Weighted Anderson clusters for a spin-(½, ½, 5/2) Heisenberg strip with three sites, two triangles and two pentagons per cell

Each cell n ∈ ℤ has spins aₙ, bₙ and cₙ of lengths ½, ½ and 5/2 (ħ = 1), and

H = Σₙ [aₙ·bₙ + aₙ·cₙ + aₙ·bₙ₊₁ + bₙ·cₙ + bₙ·bₙ₊₁ + 0.75 cₙ·aₙ₊₂].

Bound the ground-state energy per cell, e, by sharing each coupling among its copies in a finite cluster, equally and then optimally.

Gaps come from the printed, rounded bounds.

If the translates of K add up to H, then e is at least K's lowest level. All bounds are verified and rounded outwards. On the consecutive sites c₁, a₂, b₂, c₂, a₃, b₃ (written c₁…b₃), equal shares give

K = (1/2) (a₂·b₂ + a₃·b₃) + a₂·c₂ + a₂·b₃ + b₂·c₂ + b₂·b₃ + (3/4) c₁·a₃.

The lowest sectors of K begin at −5.105 for total spin 1 (14 multiplets), −5.152 for 2 (16), −5.213 for 3 (16) and −5.2824 for 4 (15). So e ≥ −5.283.

The lowest multiplet has ⟨a₂·b₂⟩ = 0.25 and ⟨a₃·b₃⟩ = −0.23. To first order, moving part of a positive coupling to a copy with a higher mean raises the level. Optimizing and rounding gives

K = 3.95 a₂·b₂ − 2.95 a₃·b₃ + a₂·c₂ + a₂·b₃ + b₂·c₂ + b₂·b₃ + 0.75 c₁·a₃.

The lowest sectors of K begin at −5.015 for total spin 0, −5.013 for 1, −5.0125 for 2, −5.0125 for 3 and −5.0125 for 4. So e ≥ −5.015.

Matrix-product states of bond dimension χ give e ≤ −4.171 (χ = 2), −4.395 (χ = 4), −4.445 (χ = 8), −4.453 (χ = 16) and −4.456 (χ = 32 to 48). For 8 of the 11 clusters tried, picked by their results, the table has the lower bound with equal shares, that level's total spin, and the bound with optimized shares. A gap is the distance to −4.456 as a fraction of |e| ≈ 4.456.

cluster | spins | states | equal shares | total spin | gap | optimized | gap | time
c₁…b₃ | 6 | 576 | −5.283 | 4 | 19% | −5.015 | 13% | 0.05 s
a₁…a₃ | 7 | 1152 | −5.035 | ½ | 13% | −4.991 | 12% | 0.1 s
b₁…b₃ | 7 | 1152 | −5.115 | 7/2 | 15% | −4.991 | 12% | 0.1 s
c₁…c₃ | 7 | 3456 | −4.744 | 5/2 | 6.5% | −4.610 | 3.5% | 0.2 s
b₁…c₃ | 8 | 6912 | −4.725 | 2 | 6.0% | −4.607 | 3.4% | 1 s
c₁…a₄ | 8 | 6912 | −4.799 | 3 | 7.7% | −4.607 | 3.4% | 0.3 s
c₁…b₄ | 9 | 13824 | −4.802 | 7/2 | 7.8% | −4.551 | 2.1% | 0.8 s
b₁…b₄ | 10 | 27648 | −4.782 | 3 | 7.3% | −4.542 | 1.9% | 4 s

So −4.542 ≤ e ≤ −4.456. The lower bound comes from the row b₁…b₄, by a separate certificate that is not printed.

On b₁…b₄, the rounded shares below, listed from left to right, prove e ≥ −4.545. This cluster's −4.542 in the table above uses the shares before rounding. At the optimum, some state of the lowest level gives all copies of a term one mean. The means are uncertified.

term | copies' means at equal shares | new shares | common mean at the optimum | trial state
aₙ·bₙ | 0.25, 0.23, 0.08 | 0.48, 0.48, 0.04 | 0.225 | 0.230
aₙ·cₙ | −1.72, −1.51 | 0.07, 0.93 | −1.515 | −1.511
aₙ·bₙ₊₁ | −0.23, −0.30 | 0.45, 0.55 | −0.264 | −0.238
bₙ·cₙ | −1.71, −1.69, −1.61 | 0.15, 0.09, 0.76 | −1.657 | −1.647
bₙ·bₙ₊₁ | −0.22, −0.23, −0.30 | 0.11, 0.52, 0.37 | −0.259 | −0.243
cₙ·aₙ₊₂ | −1.39, −1.74 | 0.74, 0.01 | −1.429 | −1.398

With coupling J on cₙ·aₙ₊₂, the cluster c₁…b₃ has these rounded best shares. The upper bounds use χ ≤ 16.

J | equal-share bound | shares of aₙ·bₙ | e ≥ | e ≤
0.375 | −4.641 | 3.95, −2.95 | −4.361 | −3.966
1.125 | −5.933 | 3.95, −2.95 | −5.670 | −5.001
1.5 | −6.586 | 3.9, −2.9 | −6.325 | −5.583
2.25 | −7.895 | 3.9, −2.9 | −7.636 | −6.802